Energy bounds for the spin-½ Heisenberg chain with bonds from the substitution A → AB, B → BBBA

An infinite chain has spins Sₙ of length ½ (ħ = 1). A bond of type A adds Sₙ·Sₙ₊₁ to H, and one of type B adds −0.5 Sₙ·Sₙ₊₁. The letters are those of the infinite word that A → AB, B → BBBA generates. Bound the ground-state energy per site, e.

Bounds are rounded outwards (lower ones down, upper ones up). Gaps come from the printed bounds.

The word begins ABBBBABBBABBBABBBAABBBBA. The letter counts transform by [[1, 1], [1, 3]], with leading eigenvalue 2 + √2, so A and B have frequencies (2 − √2)/2 and √2/2. Counting longer words in the substituted ones gives theirs likewise. Share each term equally among the windows of three spins that hold it. H is the sum of the windows' operators, so e is at least the mean of their lowest levels.

bonds | frequency | operator | lowest level
AA | (8 − 5√2)/14 | 0.5 S₁·S₂ + 0.5 S₂·S₃ | −0.5
AB | (3 − √2)/7 | 0.5 S₁·S₂ − 0.25 S₂·S₃ | −(1 + 2√7)/16 ≈ −0.39322
BA | (3 − √2)/7 | −0.25 S₁·S₂ + 0.5 S₂·S₃ | −(1 + 2√7)/16 ≈ −0.39322
BB | (−6 + 9√2)/14 | −0.25 S₁·S₂ − 0.25 S₂·S₃ | −0.125

So e ≥ −0.2715.

On four spins equal shares give −0.2641. Shares may depend on the word, if they still add up along the chain. These optimized and rounded ones do better:

bonds | frequency | operator | lowest level
AAB | (8 − 5√2)/14 | 0.4 S₁·S₂ + 0.5 S₂·S₃ − 0.3 S₃·S₄ | −0.5061
ABA | (13 − 9√2)/14 | 0.1 S₁·S₂ + 0.1 S₂·S₃ + 0.1 S₃·S₄ | −(3 + 2√3)/40 ≈ −0.1616
ABB | (−1 + √2)/2 | 0.1 S₁·S₂ − 0.2 S₂·S₃ | (1 − 2√7)/40 ≈ −0.1073
BAA | (8 − 5√2)/14 | −0.3 S₁·S₂ + 0.5 S₂·S₃ + 0.4 S₃·S₄ | −0.5061
BAB | (−2 + 3√2)/14 | −0.3 S₁·S₂ + 0.8 S₂·S₃ − 0.3 S₃·S₄ | −(1 + 2√37)/20 ≈ −0.6583
BBA | (−1 + √2)/2 | −0.2 S₂·S₃ + 0.1 S₃·S₄ | (1 − 2√7)/40 ≈ −0.1073
BBB | (1 + 2√2)/14 | −0.5 S₂·S₃ | −0.125

So e ≥ −0.2544.

On five spins equal shares give −0.2592. These optimized and rounded ones do better:

bonds | frequency | operator | lowest level
AABA | (13 − 9√2)/14 | 0.3 S₁·S₂ + 0.4 S₂·S₃ − 0.1 S₃·S₄ + 0.1 S₄·S₅ | −0.4362
AABB | (−5 + 4√2)/14 | 0.3 S₁·S₂ + 0.4 S₂·S₃ − 0.4 S₃·S₄ − 0.2 S₄·S₅ | −0.4774
ABAB | (13 − 9√2)/14 | −0.2 S₂·S₃ + 0.6 S₃·S₄ − 0.3 S₄·S₅ | −(1 + 2√91)/40 ≈ −0.5020
ABBB | (−1 + √2)/2 | 0 | 0
BAAB | (8 − 5√2)/14 | −0.3 S₁·S₂ + 0.5 S₂·S₃ + 0.4 S₃·S₄ − 0.1 S₄·S₅ | −0.5252
BABB | (−2 + 3√2)/14 | −0.1 S₁·S₂ + 0.3 S₂·S₃ − 0.2 S₃·S₄ − 0.2 S₄·S₅ | −0.3053
BBAA | (8 − 5√2)/14 | −0.3 S₁·S₂ − 0.2 S₂·S₃ + 0.2 S₃·S₄ + 0.2 S₄·S₅ | −0.3148
BBAB | (−15 + 12√2)/14 | −0.3 S₁·S₂ − 0.4 S₂·S₃ + 0.7 S₃·S₄ − 0.3 S₄·S₅ | −0.6712
BBBA | (−1 + √2)/2 | 0 | 0
BBBB | (8 − 5√2)/14 | −0.3 S₂·S₃ − 0.2 S₃·S₄ | −0.125

So e ≥ −0.2481.

From above, cut the chain into blocks in symmetrized ground states, so that cut bonds average to zero. For example, open blocks have ground energies −0.750 for A, −0.125 for B, −1.094 for AAB, −1.521 for ABA, −0.908 for ABB, −0.866 for BAB and −0.375 for BBB. Optimized cuts give e ≤ −0.201 for blocks of up to 2 spins, −0.225 for 4, −0.234 for 6, −0.2373 for 8, −0.2390 for 10, −0.2405 for 12 and −0.2413 for 14. With up to six, the main blocks are ABBBA (26% of the spins), AABBB (25%) and BBABB (21%). After 5 substitutions A and B become blocks of 232 and 560 spins that tile the chain with the frequencies of A and B. On them, matrix-product states of bond dimension 16 have energies of at most −56.9762 and −136.7509, so the mean energy over the mean length gives e ≤ −0.2444.

In the optimized lower bounds below, each window may pass to the next any operator on their common spins, which can beat the shares printed above. A gap is the distance to −0.2444, as a fraction of |e| ≈ 0.2444.

spins | words | equal shares | gap | optimized | gap | time
3 | 4 | −0.2715 | 11% | −0.2715 | 11% | 0.09 s
4 | 7 | −0.2641 | 8.1% | −0.2508 | 2.6% | 0.2 s
5 | 10 | −0.2592 | 6.1% | −0.2473 | 1.2% | 0.6 s
6 | 13 | −0.257 | 5.2% | −0.2471 | 1.1% | 1 s
7 | 17 | −0.255 | 4.3% | −0.2466 | 0.90% | 2 s
8 | 20 | −0.2537 | 3.8% | −0.2465 | 0.86% | 20 s

Hence −0.2465 ≤ e ≤ −0.2444. The lower bound comes from the optimized windows of eight spins in this table, by a separate certificate that is not printed.